Two-sided bounds for a Dirac particle in the cut-off Coulomb potential

In the continuum in three dimensions (ħ = c = 1, unit mass), the radial Dirac equations are G′ + κG/r = (1 + E − V)F and F′ − κF/r = (1 − E + V)G, with V = −0.4/(r + 3). Bound the lowest level above −1 for κ = −3 (3d5/2), κ = 2 (3d3/2) and κ = −4 (4f7/2). Errors are relative to the binding energy 1 − E.

Bounds are rounded outwards (lower ones down, upper ones up). Errors come from the printed numbers.

Eliminating F shows that Q = ∫[(G′ + κG/r)²/(1 + E − V) + (1 − E + V)G²] dr vanishes on an eigenfunction. Its denominator is positive for E > −1, as V ≤ 0. Completing the square with any guess y(r) for −F/G gives Q ≥ ∫(1 + y²)(L − E)G² dr, where L = V + (1 − y² + y′ − 2κy/r)/(1 + y²). So E ≥ inf L. Since Q falls as E rises, any G with Q < 0 at a trial energy under 1 puts a level below it (Talman's minimax). Averages are taken in G². From a simple start, and with coefficients from convex optimization, each step adds the term that does best and can be rounded and proved in interval arithmetic, with near ties going to the shorter formula. A few of the others, picked by rank, are compared with it, using unrounded and uncertified optima. The tables give L at a few radii, the lower bound's error, and the time to round and prove it. Errors are measured from the middle of a validated node count's interval.

Take κ = −3 (3d5/2). As V ≥ −0.4/r, E ≥ √(1 − (0.4/3)²) ≥ 0.99107 (28%).
1. With y = 0.054, L = V + (0.997084 + 0.324/r)/1.002916 ≥ 0.99281, tightest at r ≈ 27.
2. Adding r/(25 + r²) removes 98% of the error. That gain would be 96% as large with 1/(5 + r) and 50% with e^(−0.02r). With y = 0.0588 − 0.1686r/(25 + r²), y′ + 6y/r = 0.3528/r − 0.843(35 + r²)/(25 + r²)² and L ≥ 0.9930142, tightest at r ≈ 14 and 32.
3. Adding r/(5 + r) removes 35% of the error. That gain would be 92% as large with r/√(400 + r²) and 45% with 1/(100 + r). With y = 0.04 − 0.094r/(25 + r²) + 0.019124r/(5 + r), y′ + 6y/r = 0.24/r − 0.47(35 + r²)/(25 + r²)² + 0.019124(35 + 6r)/(5 + r)² and L ≥ 0.9930158, tightest at r ≈ 38.
4. Adding r/(1 + r²) removes 95% of the error. That gain would be 95% as large with 1/(10 + r) and 25% with r/√(10000 + r²). With y = 0.0321 − 0.0213r/(25 + r²) + 0.0270854r/(5 + r) − 0.039683r/(1 + r²), y′ + 6y/r = 0.1926/r − 0.1065(35 + r²)/(25 + r²)² + 0.0270854(35 + 6r)/(5 + r)² − 0.039683(7 + 5r²)/(1 + r²)² and L ≥ 0.99301862, tightest at r ≈ 16, 34 and ∞.
A node count gives 0.9930187743 < E < 0.9930187744.
step | L(10) | L(21) | L(31) | L(45) | L(70) | error | time
1 | 0.99572 | 0.99290 | 0.99284 | 0.99303 | 0.99332 | 3.0% | 20 ms
2 | 0.9930719 | 0.9930168 | 0.9930143 | 0.9930175 | 0.9930310 | 0.066% | 0.1 s
3 | 0.9931043 | 0.9930160 | 0.9930160 | 0.9930160 | 0.9930178 | 0.043% | 0.2 s
4 | 0.99302246 | 0.99301866 | 0.99301863 | 0.99301865 | 0.99301872 | 0.0022% | 0.5 s
G = r³ e^(−0.11r) has ⟨V⟩ ≈ −0.01299560 and ⟨0.11²/(1.993037 − V)⟩ ≈ 0.00603184, whose sum is below −0.006963, so E ≤ 0.993037 (0.26%). G = r^3.27 e^(−0.116r) has ⟨V⟩ ≈ −0.01263723767 and ⟨(0.27/r − 0.116)²/(1.99301886 − V)⟩ ≈ 0.00565608953, whose sum is below −0.00698114, so E ≤ 0.99301886 (0.0012%). The Schrödinger equation gives about 0.9930336, rest mass included, which these bounds exclude even without the node count.

Take κ = 2 (3d3/2).
1. With y = −2.35/r + 0.05, y′ − 4y/r = 11.75/r² − 0.2/r and L ≥ 0.99262, tightest at r ≈ 26.
2. Adding r/(1 + r) removes 99% of the error. That gain would be 98% as large with r/(25 + r²). With y = −1.75/r − 0.881 + 0.940156r/(1 + r), y′ − 4y/r = 8.75/r² + 3.524/r − 0.940156(3 + 4r)/(1 + r)² and L ≥ 0.9929896, tightest at r ≈ 13 and 36.
3. Adding r/(5 + r) removes 92% of the error. That gain would be 96% as large with r/√(100 + r²). With y = −2.19/r − 0.3028 + 0.32462r/(1 + r) + 0.0374793r/(5 + r), y′ − 4y/r = 10.95/r² + 1.2112/r − 0.32462(3 + 4r)/(1 + r)² − 0.0374793(15 + 4r)/(5 + r)² and L ≥ 0.99299167, tightest at r ≈ 12 and 30.
A node count gives 0.992991842 < E < 0.992991843.
step | L(10) | L(20) | L(31) | L(44) | L(70) | error | time
1 | 0.99732 | 0.99282 | 0.99268 | 0.99299 | 0.99352 | 5.3% | 70 ms
2 | 0.9930085 | 0.9929916 | 0.9929899 | 0.9929902 | 0.9929949 | 0.032% | 0.2 s
3 | 0.99299203 | 0.99299179 | 0.99299167 | 0.99299176 | 0.99299193 | 0.0025% | 0.4 s
G = r³ e^(−0.11r) has ⟨V⟩ ≈ −0.01299560 and ⟨(5/r − 0.11)²/(1.993006 − V)⟩ ≈ 0.00600155, whose sum is below −0.006994, so E ≤ 0.993006 (0.20%). G = r^3.26 e^(−0.116r) has ⟨V⟩ ≈ −0.0126711979 and ⟨(5.26/r − 0.116)²/(1.99299196 − V)⟩ ≈ 0.0056631562, whose sum is below −0.00700804, so E ≤ 0.99299196 (0.0017%).

Take κ = −4 (4f7/2). As V ≥ −0.4/r, E ≥ √(1 − (0.4/4)²) ≥ 0.99498 (16%).
1. With y = 0.044, L = V + (0.998064 + 0.352/r)/1.001936 ≥ 0.995609, tightest at r ≈ 45.
2. Adding r/(25 + r²) removes 98% of the error. That gain would be 98% as large with 1/(5 + r). With y = 0.04637 − 0.1346r/(25 + r²), y′ + 8y/r = 0.37096/r − 0.1346(225 + 7r²)/(25 + r²)² and L ≥ 0.9956714, tightest at r ≈ 50.
3. Adding e^(−0.02r) removes 93% of the error. That gain would be 97% as large with r/√(400 + r²). With y = 0.046435 − 0.1283r/(25 + r²) − 0.0005177e^(−0.02r), y′ + 8y/r = 0.37148/r − 0.1283(225 + 7r²)/(25 + r²)² + 0.000010354(r − 400)e^(−0.02r)/r and L ≥ 0.99567285, tightest at r ≈ 23 and 72.
A node count gives 0.9956729588 < E < 0.9956729589.
step | L(20) | L(34) | L(49) | L(68) | L(100) | error | time
1 | 0.996310 | 0.995658 | 0.995613 | 0.995668 | 0.995765 | 1.5% | 20 ms
2 | 0.9956758 | 0.9956738 | 0.9956715 | 0.9956730 | 0.9956780 | 0.036% | 0.2 s
3 | 0.99567312 | 0.99567291 | 0.99567286 | 0.99567286 | 0.99567301 | 0.0025% | 0.2 s
G = r⁴ e^(−0.087r) has ⟨V⟩ ≈ −0.008102439 and ⟨0.087²/(1.995675 − V)⟩ ≈ 0.003777373, whose sum is below −0.004325, so E ≤ 0.995675 (0.047%). G = r^4.24 e^(−0.0924r) has ⟨V⟩ ≈ −0.00812118336 and ⟨(0.24/r − 0.0924)²/(1.99567297 − V)⟩ ≈ 0.00379414709, whose sum is below −0.00432703, so E ≤ 0.99567297 (0.00026%).

Without the node counts, the best bounds above put E(2) − E(−3) between −0.00002719 and −0.00002666, which fixes the sign of this spin–orbit splitting, and E(−4) − E(2) between 0.00268089 and 0.00268130.